Two-sided bounds on the π ionization energies of indolizine

Indolizine, C₈H₇N, has the SMILES c1ccn2cccc2c1, whose order numbers its heavy atoms. It is held planar, with these (y, z) in Å: C1 (−0.73, −2.09), C2 (0.70, −2.07), C3 (1.37, −0.88), N4 (0.67, 0.31), C5 (1.14, 1.60), C6 (0.04, 2.45), C7 (−1.13, 1.67), C8 (−0.75, 0.33), C9 (−1.43, −0.92). Hydrogens lie on the outer bisectors, with C–H = 1.09 Å. Ĥ is the Coulomb Hamiltonian of 8 of its 10 valence π electrons (54 electrons in all are frozen) in 8 orbitals: π₂² π₃² π₄² π₅² of Hartree–Fock (RHF) in 6-31G, and the 4 virtual π combinations closest to the STO-3G space. Its rounded integrals define a finite-basis problem, not the continuum one. Energies are in eV, with totals counted from E(RHF) = −361.302 Eh. The Fock levels are π₂ −12.14, π₃ −11.18 (20% each on C7 and C9), π₄ −8.52 (31% on C6), π₅ −6.92 (24% each on C5 and C7), π₆ 5.34 (27% each on C3 and C9), π₇ 6.45, π₈ 9.84 (35% on C6) and π₉ 11.88. Percentages are uncertified weights of orbitals on atoms and, below, of vectors in excitations i → a of the RHF determinant (only the largest are listed).

ψ is the lowest of 1764 ¹A′ states (in Cs). Bound the vertical ionization energies I₁ ≤ I₂ ≤ …, counted within each symmetry, to ²A″ states of C₈H₇N⁺ in the same orbitals, with trial spaces of up to n + 1 holes and n particles (1h, 2h1p, …) and sharp floors under higher levels. Bounds are rounded outwards. Widths are taken from the printed bounds; other table entries, intermediate steps and diagnostics use unrounded values.

As exceptions, the intervals for I + ε and comparisons between bounds come from the printed numbers. In the tables, the Ritz value θ₁ is an upper bound, and so is rounded up.

A converged Temple bound fixes ψ's energy at −2.3073. Counted from there, Ritz values θ_j are upper bounds on I_j. Let W be the Gram matrix of their residuals, with W₁₁ = σ₁². Let β_m be level m + 1, rounded down after an untimed diagonalization and proved by a Cholesky factorization, so that I_(m+1) ≥ β_m. If θ_m < β_m, the eigenvalues of the m×m matrix θ_j δ_jk − W_jk/√((β_m − θ_j)(β_m − θ_k)) are lower bounds on I₁ to I_m (Lehmann; Temple for m = 1).

²A″ has 2352 states, beginning with 87% π₅ hole, 85% π₄ hole, 73% π₃ hole and 67% π₂ hole, and β₁ = 8.38, β₂ = 10.55 and β₃ = 11.07. The bare π₅ hole has θ = 6.918 + 2.307, and 22% of its variance is from 2h1p terms; its largest part is 4.8% π₄² π₅ → π₈². At 3h2p, θ₁ = 7.128, θ₂ = 8.560, W₁₁ = 5.425, W₂₂ = 6.092 and |W₁₂| = 0.007246. Temple gives I₁ ≥ 7.128 − 5.425/(8.38 − 7.128) ≈ 2.79. For m = 2 the diagonal is 7.128 − 5.425/3.422 = 5.54 and 8.560 − 6.092/1.990 = 5.50, and the coupling 0.007246/√(3.422×1.990) = 0.00278, so I₁ ≥ 5.49 and I₂ ≥ 5.54.
space | size | ms | θ₁ | σ₁ | I₁ ≥ (m = 1) | I₁ ≥ (m = 2) | I₁ ≥ (m = 3) | I₂ without β₁ | I₃ without β₂
1h | 4 | 12 | 9.23 | 6.65 | – | – | – | ≤ 10.83 | ≤ 13.50
2h1p | 68 | 7 | 8.50 | 5.81 | – | −62.10 | – | [−7.95, 10.06] | ≤ 12.28
3h2p | 412 | 16 | 7.13 | 2.33 | 2.79 | 5.49 | −18.72 | [5.76, 8.56] | [6.15, 10.81]
4h3p | 1176 | 180 | 7.04 | 1.55 | 5.25 | 6.34 | 4.10 | [7.07, 8.46] | [7.36, 10.63]
5h4p | 1940 | 720 | 6.977 | 0.376 | 6.876 | 6.937 | 6.942 | [8.319, 8.384] | [10.09, 10.56]
6h5p | 2284 | 1200 | 6.9750 | 0.178 | 6.9523 | 6.9660 | 6.9671 | [8.365, 8.382] | [10.463, 10.552]
At 5h4p, m = 3 is 2.9 times as tight as Temple. At 3h2p, m = 3 is 6.0 times looser than Temple.

The best bounds, including those from β, compare with Koopmans' theorem (ε is the Fock level, as rounded) as follows, for the distinct tabulated levels enclosed to within 2 eV:
state | largest part | I | width/I | Koopmans' −ε | I + ε
1 ²A″ | 87% π₅ hole | [6.9671, 6.9750] | 0.11% | 6.92 | [0.0471, 0.0550]
2 ²A″ | 85% π₄ hole | [8.38, 8.382] | 0.024% | 8.52 | [−0.140, −0.138]
3 ²A″ | 73% π₃ hole | [10.55, 10.552] | 0.019% | 11.18 | [−0.630, −0.628]